Heat-bath dynamics of the paths of a 4-state Markov chain

A doubly infinite sequence of the letters a, b, c, d is a stationary Markov chain, whose transition matrix is [[2,2,0,2], [3,1,1,1], [1,2,1,2], [1,1,2,2]]/6. At rate 1 each site is redrawn given all the others. Bound the generator's gap Δ in equilibrium.

All bounds are rounded outwards (lower ones down, upper ones up). The percentage width comes from the printed bounds, as does the percentage after “at least”, which is rounded down.

Minus the generator is H = Σhᵢ, with projectors hᵢ = 1 − (conditional average over site i). In each context, with a dot for that site, the odds of a:b:c:d are
2:3:0:1 in a·a
2:1:0:1 in a·b
0:1:0:2 in a·c
2:1:0:2 in a·d
6:3:1:1 in b·a
6:1:2:1 in b·b
0:1:1:2 in b·c
6:1:2:2 in b·d
2:6:1:2 in c·a
1:1:1:1 in c·b
0:2:1:4 in c·c
1:1:1:2 in c·d
2:3:2:2 in d·a
2:1:4:2 in d·b
0:1:2:4 in d·c
2:1:4:4 in d·d
The moves connect all fillings of 2 or more sites, so only constants are invariant.

Path coupling gives Δ ≥ κ if a one-site difference between two copies always heals faster, by κ, than it spreads. The same update rule extends to forbidden configurations, so the copies may pass through those. The difference heals at rate 1, and spreads at the total variation by which it shifts a neighbour's law. When the site beyond is a, b, c, d, that is:
difference | left | right | worst total
a/b | 1/4, 19/110, 13/44, 2/9 | 10/33, 3/10, 1/4, 18/55 | 137/220
a/c | 1/2, 25/44, 34/77, 26/63 | 5/33, 1/4, 1/7, 1/5 | 9/11
a/d | 3/10, 2/11, 19/55, 28/99 | 5/18, 4/9, 2/7, 4/11 | 391/495
b/c | 1/2, 3/5, 5/14, 8/21 | 4/11, 7/20, 3/28, 19/55 | 53/55
b/d | 3/20, 9/110, 3/20, 14/99 | 32/99, 17/45, 3/28, 4/11 | 19/36
c/d | 2/5, 6/11, 9/35, 20/77 | 7/33, 7/36, 1/7, 9/55 | 25/33
So κ = 1 − 53/55 = 2/55.

On 2 free sites (in parentheses) between fixed ones, the slowest blocks of H are
a(11 fillings, from aa)b: characteristic polynomial x(x − 1)(x − 2)⁵(600x⁴ − 2400x³ + 3448x² − 2096x + 455), eigenvalues 0, 0.561, 0.754, 1, 1.25, …
a(11 fillings, from aa)d: eigenvalues 0, 0.604, 0.736, 1, 1.26, …
b(15 fillings, from aa)b: eigenvalues 0, 0.535, 0.778, 0.962, 1.04, …
b(15 fillings, from aa)d: eigenvalues 0, 0.581, 0.769, 0.960, 1.04, …
b(11 fillings, from ab)c: eigenvalues 0, 0.612, 0.941, 1, 1.06, …
c(15 fillings, from aa)b: eigenvalues 0, 0.617, 0.742, 0.959, 1.04, …
c(15 fillings, from aa)d: eigenvalues 0, 0.641, 0.743, 0.957, 1.04, …
d(15 fillings, from aa)b: eigenvalues 0, 0.629, 0.756, 0.956, 1.04, …

A short certificate, checked exactly, is M = {h₁,h₂} + ΣᵢΣ_P aᵢ(P) Pᵢ ≥ 0, where h = ΣP, with one projector P for each context:
context | a₁, a₂ | 1 − Σa
a·a | 0.25, 0.49 | 0.26
a·b, a·d, b·a, b·c, b·d, c·a | 0.5, 0.24 | 0.26
a·c | 0.65, 0.09 | 0.26
b·b, c·d, d·c | 0.3, 0.44 | 0.26
c·b | 0.2, 0.54 | 0.26
c·c, d·a | 0.4, 0.34 | 0.26
d·b | 0.23, 0.51 | 0.26
d·d | 0.21, 0.53 | 0.26
The anticommutators have total weight 1 at distance 1, as in H², and farther terms commute and have products ≥ 0. So the translates of M add up to at most H² − 0.26H, and Δ ≥ 0.26.

The transfer matrix on a, b, c, d is [[2,2,0,2], [3,1,1,1], [1,2,1,2], [1,1,2,2]]/6. From (6x − 1)(x − 1)(36x² + 6x − 1) = 0 its top eigenvalue is 1, with left vector (61, 50, 34, 60) and right (1, 1, 1, 1). So P(aa) = 61/615, P(ab) = 61/615, P(ad) = 61/615, P(ba) = 5/41, P(bb) = 5/123, P(bc) = 5/123, P(bd) = 5/123, P(ca) = 17/615, P(cb) = 34/615, P(cc) = 17/615, P(cd) = 34/615, P(da) = 2/41, P(db) = 2/41, P(dc) = 4/41, P(dd) = 4/41.

Upper bounds. A test function Σₓe^(ikx)uₓ gives Δ ≤ f/S, its Dirichlet form over its variance, per site. Below, [w] is 1 where the string w occurs and 0 elsewhere. For u = [ba] at k = π, f sums probability × rate × |change|² over one direction of each move that contributes: a(b→a)a 61/1230 × 1/3 × 1; a(d→b)a 61/3690 × 1/2 × 1; b(b→a)a 5/246 × 6/11 × 4; b(b→a)b 5/738 × 3/5 × 1; b(b→a)d 5/738 × 6/11 × 1; b(c→a)a 5/738 × 6/11 × 1; b(c→a)b 5/369 × 3/5 × 1; b(c→a)d 5/369 × 6/11 × 1; b(c→b)a 5/738 × 3/11 × 1; b(d→a)a 5/738 × 6/11 × 1; b(d→a)b 5/738 × 3/5 × 1; b(d→a)d 5/369 × 6/11 × 1; b(d→b)a 5/738 × 3/11 × 1; c(b→a)a 17/615 × 2/11 × 1; c(c→b)a 17/3690 × 6/11 × 1; c(d→b)a 17/1845 × 6/11 × 1; d(b→a)a 1/41 × 2/9 × 1; d(c→b)a 2/123 × 1/3 × 1; d(d→b)a 2/123 × 1/3 × 1. S is the Fourier sum of the covariances at all distances, and both come from unrounded values. The best few distinct bounds from each length of string, with k the best multiple of π/2 or π/3 for each u:
u | mean | covariance at distance 0, 1, … | k | S | f | Δ ≤
[a] − [b] | 11/205 | 0.539, −0.0842, 0.0234 | π | 0.7728 | 0.4731 | 0.613
[a] − [c] | 27/205 | 0.446, 0.0818, 0.0138 | 0 | 0.6433 | 0.3726 | 0.580
[a] − [d] | 1/205 | 0.590, 0.0488, 0.0328 | 0 | 0.756 | 0.478 | 0.633
[b] − [c] | 16/205 | 0.404, −0.0337, 0.0300 | π | 0.543 | 0.340 | 0.627
[ab] | 61/615 | 0.0893, −0.00984, 0.00669 | π | 0.1228 | 0.1303 | 1.07
[ba] | 5/41 | 180/1681, −25/1681, 55/10086 | π | 180/1189 | 1297/9020 | 0.950
Optimizing u on 2, 3, 4 sites (11, 41, 153 parameters, 0.2 s) gives Δ ≤ 0.4634, 0.4596, 0.4595 at k = 0.

Lower bounds. Let εₘ be the least nonzero level of m consecutive terms with the worst fixed boundary. Terms more than 1 apart commute, so their products are ≥ 0, and ‖h‖ ≤ 1. Squaring the block and adding its translates, as Knabe did, then gives Δ ≥ (mεₘ − 1)/(m − 1). Gosset and Mozgunov's weights j(m + 1 − j) on the terms give (25/21)(ε₄ − 1/5) at m = 4. More flexibly, a semidefinite program makes Σᵢⱼhᵢhⱼ/(m − |i − j|) − γΣhᵢ/m + Y⊗1 − 1⊗Y ≥ 0 on the block, where Y acts on the excited states of m − 1 terms, within each class of strings that they connect. Over all translates Y cancels and only distant products are missing, so H² ≥ γH and Δ ≥ γ.
m | largest matrix | εₘ ≥ | that boundary | Knabe | Gosset–Mozgunov | unknowns in Y | γ | seconds
2 | 15 | 0.5354 | b…b | 0.0708 | 0.0708 | 73 | 0.411 | 0.1
3 | 56 | 0.5023 | a…b | 0.253 | 0.280 | 1303 | 0.4575 | 2
4 | 209 | 0.4908 | a…b | 0.321 | 0.346 | – | not run | 0.3

What mattered at m = 3. Each version of that inequality is limited by a worst block state (uncertified), whose products at distance 0, 1, … add up to about the best γ, in units of its energy. With Y = 0 it has 16, 51, 33% of its energy on successive terms, whereas Y forces equal shares.
version | % of its energy in the leading contexts | products by distance | γ
Y = 0 | d·b: 18, b·b: 16, a·a: 11, a·d: 10, the rest: 45 | 1.000, −0.748, 0.007 | 0.259
no products beyond distance 1 | d·a: 11, b·d: 10, d·b: 10, b·b: 9, the rest: 60 | 1.000, −0.577 | 0.422
full | b·d: 11, d·a: 10, d·d: 9, d·b: 9, the rest: 61 | 1.000, −0.552, 0.010 | 0.4575

So 0.4575 ≤ Δ ≤ 0.4595, a width of 0.44% of the upper bound. The level ε₄ exceeds Δ by at least 6.8%.